Pairing of 24 active spin-½ fermions in momentum shells of a periodic cube: quasi-spin bounds

Above two frozen levels, the model keeps four levels at ε = 0, 1, 2, 3 (in model units), with room for Ω = 12, 8, 6, 24 time-reversed pairs. All 24 spin-½ fermions are paired (seniority 0). With p_j pairs in level j, and S₊ = Σ S_j₊ creating a pair in any state,
H = 2 p₂ + 4 p₃ + 6 p₄ − G S₊S₋, G = 0.3.
Bound the lowest energy E in this sector.

Bounds are rounded outwards (lower ones down, upper ones up), and the terms that go into them to the safe side. Gaps come from the printed numbers, unless stated otherwise.

The levels are quasi-spins 6, 4, 3, 12, with S_j₊S_j₋ = p_j(Ω_j − p_j + 1). The Fermi sea p = (12, 0, 0, 0) gives E ≤ 0 − 0.3·(12·1) = −3.6. The total quasi-spin is ≤ 25, so its Casimir gives S₊S₋ ≤ 12·39 = 468 and E ≥ 0 − 0.3·468 = −140.4. The state φ that attains 468 fills each level to 6/25, and has energy (6/25)·184 − 140.4 ≤ −96.2.

Pair vibrations (RPA). Close the lowest level, with twelve pairs and energy 0. Let b = S_j₋/√Ω_j above and S_j₊/√Ω_j below. Then b†b is at most the number of excitations and [b, b†] ≤ 1, so Bogoliubov's sum of squares for true bosons, if stable, still bounds H from below. Give the bosons the coupling 0.037, and bound the other 0.263 of G by the Casimir. The modes solve
12/z + 8/(2 − z) + 6/(4 − z) + 24/(6 − z) = 1/0.037.
At z = 0.94 the left side is at most 12.766 + 7.548 + 1.961 + 4.744 < 1/0.037, so this chemical potential is stable, and the root below that is ≤ 0.94. Its shift from the closed level gives the zero-point energy, so E ≥ 0 − (0.94 − 0) − 0.263·468 ≥ −124.1.

Cauchy–Schwarz. With weights w = 0.27, 0.17, 0.13, 0.43 of sum 1, S₊S₋ ≤ Σ S_j₊S_j₋/w_j, so H ≥ Σ f_j(p_j) with convex f_j:
f₁ = −(0.3/0.27) p(13 − p), increments −13.3, −11.1, −8.9, −6.7, …, 11.1
f₂ = 2 p − (0.3/0.17) p(9 − p), increments −12.1, −8.6, −5.1, −1.5, 2.0, 5.5, 9.1, 12.6
f₃ = 4 p − (0.3/0.13) p(7 − p), increments −9.8, −5.2, −0.6, 4.0, 8.6, 13.2
f₄ = 6 p − (0.3/0.43) p(25 − p), increments −10.7, −9.3, −8.0, −6.6, …, 21.3
The 12 smallest increments end at −5.2 (next: −5.2) and give p = (4, 2, 2, 4), so E ≥ −40 − 20.71 − 15.08 − 34.61 ≥ −110.4.

Barta. No off-diagonal element of H is positive, so E is at least the least local energy Hψ/ψ of any ψ > 0. With the amplitude Π x_j^p_j on each placement of the 12 pairs, Hψ/ψ = Σ 2ε_j p_j − G[12 + (Σ p_j/x_j)(Σ (Ω_j − p_j) x_j)]. For x = 1, 0.854, 0.745, 0.662, the five lowest of the 379 fillings p and the highest are
(0, 0, 0, 12): 72 − 0.3·(12 + 18.127·31.246) ≥ −101.52
(0, 0, 6, 6): 60 − 0.3·(12 + 17.1172·30.748) ≥ −101.50
(0, 0, 1, 11): 70 − 0.3·(12 + 17.959·31.163) ≥ −101.50
(0, 6, 6, 0): 36 − 0.3·(12 + 15.0795·29.596) ≥ −101.49
(12, 0, 0, 0): 0 − 0.3·(12 + 12·27.19) ≥ −101.49
(6, 0, 0, 6): 36 − 0.3·(12 + 15.0635·29.218) ≥ −99.64
So E ≥ −101.52.

Two-level pieces. Write H as a sum of three pieces, each with one step of the spectrum and a share of G, so that E is at least the sum of their minima. With q pairs above level k, a piece is tridiagonal in q, for two quasi-spins that Perron–Frobenius makes maximal.
k | piece | quasi-spins | q | lowest ≥
1 | 2 q − 0.096 S₊S₋ | 6, 19 | 0 to 12 | −28.27
2 | 2 q − 0.105 S₊S₋ | 10, 15 | 0 to 12 | −36.50
3 | 2 q − 0.099 S₊S₋ | 13, 12 | 0 to 12 | −36.66
Summing all three, E ≥ −101.43.

The projected BCS state (S₁₊ + 0.86 S₂₊ + 0.75 S₃₊ + 0.66 S₄₊)¹²|0⟩/12! has a squared norm of about 4.36×10⁸, the t¹² coefficient of (1 + t)¹² (1 + 0.7396 t)⁸ (1 + 0.5625 t)⁶ (1 + 0.4356 t)²⁴. It has ⟨p⟩ ≈ 4.10, 2.21, 1.34, 4.36 and, from unrounded values, Σ 2ε_j⟨p_j⟩ ≤ 35.915 and ⟨S₊S₋⟩ ≥ 453.9457, so E ≤ 35.915 − 0.3·453.9457 ≤ −100.268. Barta's least and greatest local energies Hψ/ψ for a converged ψ > 0 (379 components, 20 ms) give −100.270 ≤ E ≤ −100.269, with ⟨p⟩ ≈ 4.08, 2.21, 1.34, 4.37. That upper bound is a gain of 96.669 on the sea, of which this projected state misses 0.0010%.

The column G = 0.3 gives the gap from each lower bound above to −100.269, as a share of that gain. The other two use their own gains, and retuned, unrounded bounds.
method | G = 0.075 | G = 0.3 | G = 1.2 | time
Casimir | 457% | 42% | 8.6% | <1 ms
bosons | 189% | 25% | 5.3% | 70 ms
Cauchy–Schwarz | 29% | 10% | 8.1% | 70 ms
Barta | 57% | 1.3% | 0.056% | 20 ms
two-level pieces | 57% | 1.2% | 0.054% | 20 ms